Gap of a valence-bond solid of spins 3/2, 1 and 2

An infinite chain repeats the sites A, B, C, D, E, F, of spins 3/2, 1, 3/2, 2, 2, 2. H = Σhᵢ has P(5/2) on AB, P(5/2) on BC, P(5/2) + P(7/2) on CD, P(3) + P(4) on DE, 4P(3) + 4P(4) on EF and 3P(5/2) + 3P(7/2) on FA, where P(J) projects two neighbours on total spin J. Bound the bulk gap Δ.

All bounds are rounded outwards (lower ones down, upper ones up). The percentage width comes from the printed bounds, as does the percentage after “at least”, which is rounded down.

The ground state Ω has n = 1, 1, 2, 2, 2, 2 spin-½ singlets on AB, BC, CD, DE, EF, FA, which caps J at 3/2, 3/2, 3/2, 2, 2, 3/2, and is unique by the AKLT argument. With x = Sᵢ·Sᵢ₊₁:
AB, BC: J = 1/2, 3/2, 5/2 has x = −5/2, −1, 3/2, so h = (2x + 5)(x + 1)/20
CD: J = 1/2, 3/2, 5/2, 7/2 has x = −9/2, −3, −1/2, 3, so h = −(2x + 9)(x + 3)(x − 4)/90
DE: J = 0, 1, 2, 3, 4 has x = −6, −5, −3, 0, 4, so h = −(x + 6)(x + 5)(x + 3)(3x − 14)/1260
EF: J = 0, 1, 2, 3, 4 has x = −6, −5, −3, 0, 4, so h = −(x + 6)(x + 5)(x + 3)(3x − 14)/315
FA: J = 1/2, 3/2, 5/2, 7/2 has x = −9/2, −3, −1/2, 3, so h = −(2x + 9)(x + 3)(x − 4)/30

Upper bounds. The single mode ΣuᵢSᵢᶻΩ is orthogonal to Ω. Sᵢᶻ raises a bond's total spin J by at most 1, so the bond costs K|uᵢ − uᵢ₊₁|², with K the product of the top J's probability, the mean squared matrix element and the first penalty. Correlations are ⟨SᵢᶻSⱼᶻ⟩ = (Sᵢ+1)(Sⱼ+1)/3 times −n/(n+2) for each bond between.
bond | J: probability | squared element | K | −n/(n+2)
AB | 1/2: 4/9, 3/2: 5/9 | 3/2 → 5/2: 3/10 | 1/6 | −1/3
BC | 1/2: 4/9, 3/2: 5/9 | 3/2 → 5/2: 3/10 | 1/6 | −1/3
CD | 1/2: 1/2, 3/2: 1/2 | 3/2 → 5/2: 7/10 | 7/20 | −1/2
DE | 0: 1/5, 1: 9/20, 2: 7/20 | 2 → 3: 4/5 | 7/25 | −1/2
EF | 0: 1/5, 1: 9/20, 2: 7/20 | 2 → 3: 4/5 | 28/25 | −1/2
FA | 1/2: 1/2, 3/2: 1/2 | 3/2 → 5/2: 7/10 | 21/20 | −1/2
For uᵢ = (−1)ⁱ a cell has energy 188/15 and squared norm 4648/143, so Δ ≤ 0.386. Multiplying uᵢ by 2, 3, 1, 4, 2, −1 on A, B, C, D, E, F changes these to 167/6 and 190523/1716, so Δ ≤ 0.251. Optimizing a plane wave that alters Ω's matrix-product tensors on 1, 2, 3 sites (27, 107, 395 parameters, 0.5 s) gives Δ ≤ 0.248, 0.218, 0.214 at a phase per cell of 0. On 2 sites, waves with Sᶻ = 0, 1, 2 give 0.218, 0.218, 0.596.

On three sites the penalized spins of the two bonds overlap by 6j symbols. The lowest sectors of h₁ + h₂ with several states in which both bonds can be penalized:
sites | total spin | bond spins | overlaps | least nonzero level
ABC | 1 | 5/2 × 5/2 | [[1/10]] | 9/10
ABC | 2 | 5/2 × 5/2 | [[3/10]] | 7/10
ABC | 3 | 5/2 × 5/2 | [[3/5]] | 2/5
BCD | 3/2 | 5/2 × 5/2 | [[3/10]] | 7/10
BCD | 5/2 | 5/2 × 5/2,7/2 | [[6√14/35,1/√35]] | (E − 1)(25E² − 50E + 14) = 0, E = (5 − √11)/5
BCD | 7/2 | 5/2 × 5/2,7/2 | [[3√105/35,2√70/35]] | 1
CDE | 3/2 | 5/2,7/2 × 3 | [[3√21/35], [√7/35]] | 3/5
CDE | 5/2 | 5/2,7/2 × 3,4 | [[13√14/70,3√30/70], [3√42/70,√10/70]] | 875E⁴ − 3500E³ + 4710E² − 2420E + 336 = 0, E = 0.2156
CDE | 7/2 | 5/2,7/2 × 3,4 | [[2√105/35,4/7], [√70/14,√6/14]] | (E − 2)(35E² − 70E + 33) = 0, E = (35 − √70)/35
DEF | 2 | 3,4 × 3,4 | [[1/2,3√7/70], [3√7/70,1/70]] | 0.6688
DEF | 3 | 3,4 × 3,4 | [[7/10,√21/14], [√21/14,1/14]] | 1225E⁴ − 12250E³ + 36949E² − 31620E + 5760 = 0, E = 0.2486
DEF | 4 | 3,4 × 3,4 | [[1/2,√77/14], [√77/14,3/14]] | (E − 5)(49E² − 245E + 180) = 0, E = (35 − √505)/14
EFA | 3/2 | 3 × 5/2,7/2 | [[3√21/35,√7/35]] | (E − 3)(25E² − 175E + 252) = 0, E = (35 − √217)/10
EFA | 5/2 | 3,4 × 5/2,7/2 | [[13√14/70,3√42/70], [3√30/70,√10/70]] | 875E⁴ − 12250E³ + 57395E² − 101640E + 48384 = 0, E = 0.7371
EFA | 7/2 | 3,4 × 5/2,7/2 | [[2√105/35,√70/14], [4/7,√6/14]] | (E − 7)(35E² − 245E + 396) = 0, E = 2.533
FAB | 3/2 | 5/2 × 5/2 | [[3/10]] | 100E² − 400E + 273 = 0, E = (20 − √127)/10
FAB | 5/2 | 5/2,7/2 × 5/2 | [[6√14/35], [1/√35]] | (E − 3)(25E² − 100E + 42) = 0, E = (10 − √58)/5
FAB | 7/2 | 5/2,7/2 × 5/2 | [[3√105/35], [2√70/35]] | 3
Over all sectors, listed or not, the nonzero levels are at least 2/5 on ABC; 0.3366 on BCD; 0.2155 on CDE; 0.2485 on DEF; 0.7371 on EFA; 0.4768 on FAB. As H² ≥ Σ(hᵢ + hᵢ₊₁)² − Σhᵢ², and h² is at most its largest weight times h, H² ≥ γH holds with γ, set by EF, equal to 0.2485 + 0.7371 − 4, which is not positive.

Lower bounds. Let εₘ be the least nonzero level of m consecutive terms with open ends. Terms more than 1 apart commute, so their products are ≥ 0, and ‖h‖ ≤ 4. Squaring the block and adding its translates, as Knabe did, then gives Δ ≥ (mεₘ − 4)/(m − 1), which no length below makes positive. More flexibly, a semidefinite program makes Σᵢⱼhᵢhⱼ/(m − |i − j|) − γΣhᵢ/m + Y⊗1 − 1⊗Y ≥ 0 on the block, where Y acts on the excited states of m − 1 terms, within each total spin. Over all translates Y cancels and only distant products are missing, so H² ≥ γH and Δ ≥ γ.
m | largest matrix | εₘ ≥ | its total spin and sites | unknowns in Y | γ | seconds
2 | 5 | 0.2155 | 5/2, CDE | 10 | fails (≈ −0.78) | 0.09
3 | 15 | 0.2056 | 3/2, CDEF | 125 | 0.0815 | 0.4
4 | 52 | 0.2060 | 5/2, BCDEF | 1524 | 0.195 | 3
5 | 147 | 0.2085 | 1, ABCDEF | – | not run | 0.4

What mattered at m = 4. Each version of that inequality is limited by a worst block state (uncertified), whose products at distance 0, 1, … add up to about the best γ, in units of its energy. With Y = 0 it has 15, 42, 24, 19% of its energy on successive terms, whereas Y forces equal shares, on average over where the block starts.
version | % of its energy in the leading parts of h | products by distance | γ
Y = 0 | DE(3): 41, EF(3): 23, FA(5/2): 17, CD(5/2): 14, the rest: 5 | 2.113, −2.532, 0.267, 0.010 | none
no products beyond distance 1 | DE(3): 34, CD(5/2): 17, EF(3): 14, FA(5/2): 12, the rest: 23 | 1.723, −1.832 | none
full | DE(3): 39, CD(5/2): 28, BC(5/2): 13, AB(5/2): 7, the rest: 13 | 1.304, −1.238, 0.120, 0.010 | 0.195

So 0.195 ≤ Δ ≤ 0.214, a width of 8.9% of the upper bound. The bound from the best explicit u above is too high by at least 17%.